The transverse-field Ising model on a polyhedron of 6 triangles and 2 pentagons, at Γ = 1.5

With Pauli matrices on 8 sites, H = C − Γ Σ Xᵢ and C = Σ J ZᵢZⱼ over 14 bonds:
J = 2 on 3–8
J = 1 on 1–2, 1–6, 2–3, 2–4, 4–5, 4–8, 5–6, 5–8, 6–7, 6–8, 7–8
J = −1 on 1–7, 3–4
Bound the lowest energy E₀.

Bounds are rounded outwards (lower ones down, upper ones up), and the values g(b) are rounded down before they are summed. Errors come from the printed bounds.

C is least, −11, in 2 configurations, such as {1,3,4,5,7} down, which frustrates 4–5, 6–8. So −11 − 8×1.5 = −23 ≤ E₀ ≤ −12, the energy with every X = 1. Give each site half of its bonds' energy, of size at most ½Σ|J|. Xᵢ anticommutes with that, so E₀ ≥ −4×√(1.5² + 1.5²) − 3×√(1.5² + 2²) − √(1.5² + 3²) ≥ −19.340. That ignores frustration. Sharing out only 0.85C, and bounding the rest by C's minimum, E₀ ≥ −0.15×11 − 4×√(1.5² + 1.275²) − 3×√(1.5² + 1.7²) − √(1.5² + 2.55²) ≥ −19.285.

No off-diagonal element is positive, so E₀ ≥ min Hψ/ψ over configurations, for any ψ > 0 (Barta). Take ψ = r^(C/2) with r = 0.766. If flipping site i raises C by 2bᵢ, then Hψ/ψ = Σ g(bᵢ) with g(b) = −b/2 − 1.5×0.766ᵇ, which is at least −3.304 at b = 6, −2.517 at 4, −2.175 at 3, −1.881 at 2, −1.649 at 1, −1.5 at 0, −1.459 at −1, −1.557 at −2, −1.838 at −3, −2.357 at −4, −4.426 at −6. The worst configuration at each value of C:
C | configurations | down spins of the worst | Hψ/ψ
−11 | 2 | {1,3,4,5,7} | 2g(4) + 3g(3) + 2g(2) + g(1) ≥ −16.97
−9 | 6 | {1,3,4,7} | 2g(4) + 3g(3) + g(2) + g(0) + g(−1) ≥ −16.399
−7 | 12 | {1,3…7} | g(6) + g(4) + g(3) + g(2) + 2g(1) + g(−1) + g(−2) ≥ −16.191
−5 | 22 | {3…7} | g(6) + g(4) + g(2) + g(1) + g(0) + 3g(−1) ≥ −15.228
−3 | 36 | {2,6} | g(4) + 2g(3) + g(1) + 2g(0) + g(−1) + g(−4) ≥ −15.332
−1 | 48 | {1,3,7} | 2g(3) + g(2) + g(1) + 2g(0) + g(−3) + g(−4) ≥ −15.075
1 | 48 | {1,2,5} | g(3) + g(2) + g(1) + 2g(0) + g(−1) + g(−3) + g(−4) ≥ −14.359
3 | 40 | {1,7} | 2g(3) + g(0) + g(−1) + 2g(−2) + g(−3) + g(−4) ≥ −14.618
5 | 26 | {2} | g(3) + g(1) + 2g(0) + g(−1) + g(−3) + g(−4) + g(−6) ≥ −16.904
7 | 10 | {1,2} | g(1) + 2g(0) + g(−1) + g(−2) + 2g(−3) + g(−6) ≥ −15.767
9 | 4 | {1} | g(1) + g(−1) + 3g(−2) + 2g(−3) + g(−6) ≥ −15.881
11 | 2 | {} | 2g(−1) + 2g(−2) + 2g(−3) + g(−4) + g(−6) ≥ −16.491
So Barta's bound is E₀ ≥ −16.97.

The eigenvector certifies −15.21693 ≤ E₀ ≤ −15.21692. It has mean X ≈ 0.71, and weight ≈ 0.23 on the 2 minima of C. Optimized Barta and Rayleigh bounds, with sizes counted after symmetry, and errors from that upper end relative to the 3.21692 that it gains below −12:
  log ψ ∝ C (1 parameter): −16.954 (54%) and −15.043 (5.4%)
  a weight per bond (14 parameters): −15.912 (22%) and −15.123 (2.9%)
  + ZᵢZⱼ at distance 2 (28 parameters): −15.426 (6.5%) and −15.206 (0.34%)
  + any function of each bᵢ (41 parameters): −15.305 (2.7%) and −15.2134 (0.11%)
Minimizing ⟨H⟩ subject only to ⟨O†O⟩ ≥ 0 needs no enumeration. It gives −15.597 (12%; 92 moments) with O spanned by 1 and single Paulis, −15.597 (12%; 225 moments) with bond ZZ too and −15.230 (0.41%; 1492 moments, 0.8 s) with all bond strings.

The two simple lower bounds at other fields, each retuned, with wC shared out among the sites and the rest bounded by C's minimum:
Γ | w | anticommutation ≥ | r | Barta ≥ | E₀ ≤
0.25 | 0.15 | −12.39 | 0.54 | −11.45 | −11.10
1 | 0.55 | −16.53 | 0.708 | −14.28 | −12.81
3 | 1 | −28.48 | 0.857 | −26.88 | −25.50
10 | 1 | −81.49 | 0.9518 | −80.92 | −80.43